The spinless Salpeter equation for a particle of mass 1 in a sum of two powers

In the continuum in three dimensions (ħ = c = 1), H = √(p² + 1) + V(r), with V = r³ + 4√r. Bound the lowest level E for ℓ = 0, 1 and 3. Gaps are relative to the kinetic energy, without the rest mass.

Bounds are rounded outwards (lower ones down, upper ones up). Gaps and other percentages come from the printed numbers.

Two local substitutes for the root give lower bounds. One is Herbst's inequality, which in the sector ℓ is |p| ≥ C/r with C = 2Γ(ℓ/2 + 1)²/Γ(ℓ/2 + ½)². It's applied after √(p² + 1) ≥ s|p| + √(1 − s²) for any s in [0, 1]. The other uses that the square root is operator monotone: for any φ(r), 1 + p² ≥ M = 1 + φ′ + (2ℓ + 2)φ/r − φ², so H ≥ V + √M if M ≥ 0. From above, the root lies below each tangent (1 + p² + μ²)/(2μ), which gives a Schrödinger operator, and Ritz's method can take it exactly in momentum space. All bounds are proved in interval arithmetic. Brackets show the gap to the best bound on the other side.

For ℓ = 0, where the kinetic energy is about 1.61 (uncertified):
- With C = 2/π and s = 0.86, V + 0.86C/r ≥ 3.961, with its minimum at r ≈ 0.39, and the mass adds about 0.510, so E ≥ 4.47 (76%).
- φ = 9r e^(−2r) gives M = 1 + 27e^(−2r) − 18r e^(−2r) − 81r²e^(−4r) and E ≥ 5.11 (36%), tightest at r ≈ 0.61.
- φ = 8r e^(−2r) + 4r/(4 + r²) gives M = 1 + 12/(4 + r²) − 24r²/(4 + r²)² + 24e^(−2r) − 16r e^(−2r) − 64r²e^(−2r)/(4 + r²) − 64r²e^(−4r) and E ≥ 5.29 (25%), tightest at r ≈ 0 and 0.64.
- The best φ solves a Klein–Gordon problem: a validated node count shows 1 + p² ≥ max(5.52 − V, 0)², so E ≥ 5.52 (10%).
- The nonrelativistic tangent μ = 1 adds 1 to the level of p²/2 + V, at most 5.738, so E ≤ 6.74 (76%).
- The tangent μ = 2.7 adds about 1.535 to the level of p²/5.4 + V, at most 4.322, so E ≤ 5.86 (21%).
- The radial function e^(−2.9r) has ⟨V⟩ ≈ 3.067 and ⟨p²⟩ = 8.41, so Jensen's inequality would put its kinetic term below 3.068. Its momentum density, ∝ p²/(p² + 8.41)⁴, gives about 2.711, so E ≤ 5.78 (16%).
- Polynomials of 4, 6 and 8 terms times e^(−6r) give E ≤ 5.6885, 5.6884 and 5.6883 (1.2 s).
So 5.52 ≤ E ≤ 5.6883, a gap of 10%. The last Ritz step gained under 0.1% of that.

For ℓ = 1, where the kinetic energy is about 2.38 (uncertified):
- With C = π/2 and s = 0.93, V + 0.93C/r ≥ 5.743, with its minimum at r ≈ 0.63, and the mass adds about 0.368, so E ≥ 6.11 (43%).
- φ = 7/(2 + r) gives M = 1 + 28/(r(2 + r)) − 56/(2 + r)² and E ≥ 6.53 (26%), tightest at r ≈ 0.68.
- φ = 8.5/(2 + r) − 31r e^(−5r) gives M = 1 + 34/(r(2 + r)) − 80.75/(2 + r)² − 155e^(−5r) + 155r e^(−5r) + 527r e^(−5r)/(2 + r) − 961r²e^(−10r) and E ≥ 6.88 (11%), tightest at r ≈ 0.29 and 0.73.
- The best φ gives E ≥ 7.03 (4.7%).
- The nonrelativistic tangent μ = 1 adds 1 to the level of p²/2 + V, at most 8.098, so E ≤ 9.10 (87%).
- The tangent μ = 3.4 adds about 1.847 to the level of p²/6.8 + V, at most 5.447, so E ≤ 7.30 (11%).
- The radial function r e^(−3.7r) has ⟨V⟩ ≈ 3.725 and ⟨p²⟩ = 13.69, so Jensen's inequality would put its kinetic term below 3.833. Its momentum density, ∝ p⁴/(p² + 13.69)⁶, gives about 3.524, so E ≤ 7.25 (9.2%).
- Polynomials of 4, 6 and 8 terms times r e^(−6r) give E ≤ 7.1433, 7.1416 and 7.1415 (1.8 s).
So 7.03 ≤ E ≤ 7.1415, a gap of 4.7%. The last Ritz step gained under 0.1% of that.

For ℓ = 3, where the kinetic energy is about 3.79 (uncertified):
- With C = 9π/8 and s = 0.98, V + 0.98C/r ≥ 8.369, with its minimum at r ≈ 0.88, and the mass adds about 0.199, so E ≥ 8.56 (24%).
- φ = 12/(2 + r) gives M = 1 + 96/(r(2 + r)) − 156/(2 + r)² and E ≥ 8.90 (15%), tightest at r ≈ 0.91.
- φ = 13.6/(2 + r) − 62r e^(−5r) gives M = 1 + 108.8/(r(2 + r)) − 198.56/(2 + r)² − 558e^(−5r) + 310r e^(−5r) + 1686.4r e^(−5r)/(2 + r) − 3844r²e^(−10r) and E ≥ 9.13 (8.6%), tightest at r ≈ 0.96.
- The best φ gives E ≥ 9.406 (1.3%).
- The nonrelativistic tangent μ = 1 adds 1 to the level of p²/2 + V, at most 12.7539, so E ≤ 13.754 (115%).
- The tangent μ = 4.8 adds about 2.5042 to the level of p²/9.6 + V, at most 7.0807, so E ≤ 9.585 (4.7%).
- The radial function r³ e^(−5.1r) has ⟨V⟩ ≈ 4.6384 and ⟨p²⟩ = 26.01, so Jensen's inequality would put its kinetic term below 5.1972. Its momentum density, ∝ p⁸/(p² + 26.01)¹⁰, gives about 4.9388, so E ≤ 9.578 (4.5%).
- Polynomials of 4, 6 and 8 terms times r³ e^(−8r) give E ≤ 9.45987, 9.45576 and 9.45548 (1.9 s).
So 9.406 ≤ E ≤ 9.45548, a gap of 1.3%. The last Ritz step gained 0.57% of that.

The step from ℓ = 0 to ℓ = 1 is therefore between 1.34 and 1.63.